Building Bazley's bound for ¹A₁′, ³A₂″ and ³E′ in He₆¹⁰⁺ (centred trigonal bipyramid, R = 1.25 bohr)

Two electrons move in the continuum around fixed nuclei: He(2) and He(3) are the poles of a trigonal bipyramid and He(4), He(5) and He(6) its equator, all at a distance R from He(1) at its centre, where R = 1.25. In atomic units Ĥ = h₁ + h₂ + 1/r₁₂, with h = −∇²/2 − 2/r_He(1) − 2/r_He(2) − 2/r_He(3) − 2/r_He(4) − 2/r_He(5) − 2/r_He(6). Energies omit the nuclear repulsion, 5·4/1.25 + 6·4/1.7678 + 3·4/2.1651 + 4/2.5 ≈ 36.719. The point group is D3h, with He(1) at (0, 0, 0), He(2) at (0, 0, 1.25) and He(4) at (1.25, 0, 0) and the others placed by symmetry. In each of the sectors ¹A₁′ (totally symmetric), ³A₂″ (transforming like z) and ³E′ (transforming like x), the levels are E₀ ≤ E₁ ≤ …, with each multiplet counted once. Which configurations carry the lower bound on E₀?

Bounds are rounded outwards (lower ones down, upper ones up). Gaps and percentages come from the printed numbers.

The states of h below −3.24 are counted by the eigenvalues above 1 of its Birman–Schwinger kernel. Expanding that in 1710 Sturmians, with a bound on the rest, shows that eigenvalue number 27 is at most 0.987, so there are only 26: 6×a₁′ + 3×a₂″ + 5×e′ + 3×e″ + a₂′. Gaussian orbitals |i⟩ approximate those, and a₂″ + e′ more allow for correlation. Bounds on their residuals prove h ≥ Σ eᵢ|i⟩⟨i| − 3.24(1 − P), where P projects on all 29. These are the main ones used below, with their radius about the centre of charge, their mean inverse distance from each kind of centre (which shows where they sit) and their e:

orbital | √⟨r²⟩ | ⟨1/r_He(1)⟩ | ⟨1/r_He(2)⟩ | ⟨1/r_He(4)⟩ | e
1a₁′ | 0.784 | 2.07 | 0.82 | 0.81 | −9.995
1a₂″ | 1.23 | 0.96 | 1.26 | 0.62 | −7.959
1e′ | 1.24 | 0.95 | 0.62 | 1.03 | −7.778
2a₁′ | 1.37 | 0.92 | 1.34 | 0.64 | −7.040
3a₁′ | 1.4 | 1.33 | 0.61 | 0.99 | −6.841
2e′ | 1.4 | 0.85 | 0.60 | 0.79 | −5.673
1e″ | 1.5 | 0.75 | 0.69 | 0.62 | −5.346
2a₂″ | 1.6 | 0.86 | 0.95 | 0.60 | −4.839
3a₂″ | 2.0 | 0.62 | 0.63 | 0.52 | −4.446
3e′ | 2.0 | 0.73 | 0.51 | 0.60 | −4.443
5a₁′ | 2.2 | 0.78 | 0.54 | 0.50 | −3.941

Without repulsion a configuration has its bare energy, the sum of its e. A state with an electron outside P is only known to lie above −9.995 − 3.24 = −13.235, a ceiling on every bound from these orbitals. Bazley's projection restores part of the repulsion: by Cauchy–Schwarz, 1/r₁₂ is at least the operator that is (Q r₁₂ Q)⁻¹ on a set Q of configurations and 0 elsewhere, so that replacement lowers every level. A bound is set either by an eigenvalue of the matrix inside Q or by something left outside. Q starts from the lowest configuration. Each later step adds the lowest one outside if that holds the bound down, and otherwise the one that gains most at that step. The first few give a certificate: with their bare energies D on a diagonal and a rounded matrix M ≥ Q r₁₂ Q, completing squares in D + M⁻¹ − x leaves as many negative ones as there are eigenvalues below x. That is done with the exact M⁻¹ and shown rounded, without terms under 0.0005, and rounding M and x can leave it a little below the table's row for the same configurations. The conclusions use each table's last row, and not these short certificates.

¹A₁′ has 6·7/2 (a₁′⊗a₁′) + 4·5/2 (a₂″⊗a₂″) + 6·7/2 (e′⊗e′) + 3·4/2 (e″⊗e″) + 1·2/2 (a₂′⊗a₂′) = 59 configurations. From above, 128 correlated Gaussians give −18.7731, which leaves 1.2169 to recover from bare (1a₁′)².

added to Q | its bare energy | bound set by | E₀ ≥ | recovered
(1a₁′)² | −9.995 − 9.995 = −19.990 | Q's matrix | −18.996 | 81.7%
1a₁′ 3a₁′ | −9.995 − 6.841 = −16.836 | Q's matrix | −18.940 | 86.3%
1a₁′ 2a₁′ | −9.995 − 7.040 = −17.035 | Q's matrix | −18.926 | 87.4%
(1e′)² | −7.778 − 7.778 = −15.556 | Q's matrix | −18.914 | 88.4%
(1a₂″)² | −7.959 − 7.959 = −15.918 | Q's matrix | −18.906 | 89.1%
(3a₁′)² | −6.841 − 6.841 = −13.682 | Q's matrix | −18.898 | 89.7%
1a₁′ 5a₁′ | −9.995 − 3.941 = −13.936 | Q's matrix | −18.892 | 90.2%
all 59 |  | Q's matrix | −18.855 | 93.3%

For the first three, with x = −18.927:

rows of M | rows of M⁻¹, to four decimals | diagonal of D + M⁻¹ − x
1.006  −0.316  −0.150 | 1.0911  0.2513  0.1213 | 0.0281
−0.316  1.397  −0.052 | 0.2513  0.7747  0.0535 | 2.8657
−0.150  −0.052  1.457 | 0.1213  0.0535  0.7007 | 2.5927

The quadratic form is about 2.866(v₂ + 0.088v₁ + 0.019v₃)² + 2.592(v₃ + 0.045v₁)² + 0.0008v₁². Outside Q nothing is below (1a₂″)² at −15.918, so E₀ ≥ −18.927, against the table's −18.926.

³A₂″ has 6·4 (a₁′⊗a₂″) + 6·3 (e′⊗e″) = 42 configurations. From above, 128 correlated Gaussians give −17.2157, which leaves 0.7383 to recover from bare 1a₁′ 1a₂″.

added to Q | its bare energy | bound set by | E₀ ≥ | recovered
1a₁′ 1a₂″ | −9.995 − 7.959 = −17.954 | Q's matrix | −17.294 | 89.4%
1a₂″ 2a₁′ | −7.959 − 7.040 = −14.999 | Q's matrix | −17.277 | 91.7%
1a₂″ 3a₁′ | −7.959 − 6.841 = −14.800 | Q's matrix | −17.267 | 93.1%
1a₁′ 3a₂″ | −9.995 − 4.446 = −14.441 | Q's matrix | −17.261 | 93.9%
1a₁′ 2a₂″ | −9.995 − 4.839 = −14.834 | Q's matrix | −17.256 | 94.5%
2a₁′ 2a₂″ | −7.040 − 4.839 = −11.879 | Q's matrix | −17.251 | 95.2%
1e′ 1e″ | −7.778 − 5.346 = −13.124 | Q's matrix | −17.248 | 95.6%
all 42 |  | Q's matrix | −17.238 | 97.0%

For the first three, with x = −17.268:

rows of M | rows of M⁻¹, to four decimals | diagonal of D + M⁻¹ − x
1.516  −0.318  −0.220 | 0.6927  0.0996  0.0840 | 0.0067
−0.318  2.167  0.052 | 0.0996  0.4761  −0.0016 | 2.7451
−0.220  0.052  1.753 | 0.0840  −0.0016  0.5810 | 3.0490

The quadratic form is about 3.049(v₃ + 0.028v₁ − 0.001v₂)² + 2.745(v₂ + 0.036v₁)² + 0.0008v₁². Outside Q nothing is below 1a₁′ 2a₂″ at −14.834, so E₀ ≥ −17.268, against the table's −17.267.

³E′ has 6·6 (a₁′⊗e′) + 4·3 (a₂″⊗e″) + 6·5/2 (e′⊗e′) + 6·1 (e′⊗a₂′) + 3·2/2 (e″⊗e″) = 72 configurations. From above, 128 correlated Gaussians give −17.0249, which leaves 0.7481 to recover from bare 1a₁′ 1e′.

added to Q | its bare energy | bound set by | E₀ ≥ | recovered
1a₁′ 1e′ | −9.995 − 7.778 = −17.773 | Q's matrix | −17.108 | 88.9%
1e′ 3a₁′ | −7.778 − 6.841 = −14.619 | Q's matrix | −17.087 | 91.7%
1a₁′ 3e′ | −9.995 − 4.443 = −14.438 | Q's matrix | −17.077 | 93.0%
1e′ 2e′ | −7.778 − 5.673 = −13.451 | Q's matrix | −17.071 | 93.8%
3a₁′ 3e′ | −6.841 − 4.443 = −11.284 | Q's matrix | −17.067 | 94.4%
1a₂″ 1e″ | −7.959 − 5.346 = −13.305 | Q's matrix | −17.065 | 94.6%
3a₁′ 2e′ | −6.841 − 5.673 = −12.514 | Q's matrix | −17.064 | 94.8%
all 72 |  | Q's matrix | −17.054 | 96.1%

For the first three, with x = −17.078:

rows of M | rows of M⁻¹, to four decimals | diagonal of D + M⁻¹ − x
1.503  −0.323  −0.237 | 0.7022  0.1135  0.0793 | 0.0072
−0.323  1.946  0.074 | 0.1135  0.5330  −0.0063 | 2.9920
−0.237  0.074  1.993 | 0.0793  −0.0063  0.5114 | 3.1514

The quadratic form is about 3.151(v₃ + 0.025v₁ − 0.002v₂)² + 2.992(v₂ + 0.038v₁)² + 0.0009v₁². Outside Q nothing is below 1a₁′ 2e′ at −15.668, so E₀ ≥ −17.078, against the table's −17.077.

Taking out of the full Q every configuration with an orbital of one symmetry lowers the bounds by:

orbitals | ¹A₁′ | ³A₂″ | ³E′
a₁′ | 1.135 (to bare (1a₁′)²) | 0.716 (to bare 1a₁′ 1a₂″) | 0.719 (to bare 1a₁′ 1e′)
e′ | 0.036 | 0.006 | 0.719 (to bare 1a₁′ 1e′)
a₂″ | 0.022 | 0.716 (to bare 1a₁′ 1a₂″) | 0.004
e″ | 0.002 | 0.006 | 0.004
a₂′ | under 0.001 | unused | under 0.001

The full bounds took 32 s. In the vector that attains each (uncertified), the slack comes from the projected repulsion and from replacing h by e. Those two parts reach from the unrounded bound up to that vector's own true energy, and so need not add up to the gap to the Gaussians' upper bound. That gap is also given relative to the ionization energy (the ion's ground energy, from a separate trial function, less this level's upper bound: −9.992 + 18.773 = 8.781 for ¹A₁′, −9.992 + 17.215 = 7.223 for ³A₂″, −9.992 + 17.024 = 7.032 for ³E′).

sector | leading weights | true − projected repulsion | ⟨h₁ + h₂⟩ − bare | gap
¹A₁′ | (1a₁′)² 0.985, 1a₁′ 3a₁′ 0.0091, 1a₁′ 2a₁′ 0.0023 | 1.1792 − 1.0837 = 0.0955 | 0.0057 | 0.0819 (0.93%)
³A₂″ | 1a₁′ 1a₂″ 0.995, 1a₂″ 2a₁′ 0.0019, 1a₂″ 3a₁′ 0.00094 | 0.7211 − 0.7029 = 0.0182 | 0.0055 | 0.0223 (0.31%)
³E′ | 1a₁′ 1e′ 0.996, 1e′ 3a₁′ 0.0019, 1a₁′ 3e′ 0.00076 | 0.7279 − 0.7071 = 0.0208 | 0.0105 | 0.0291 (0.41%)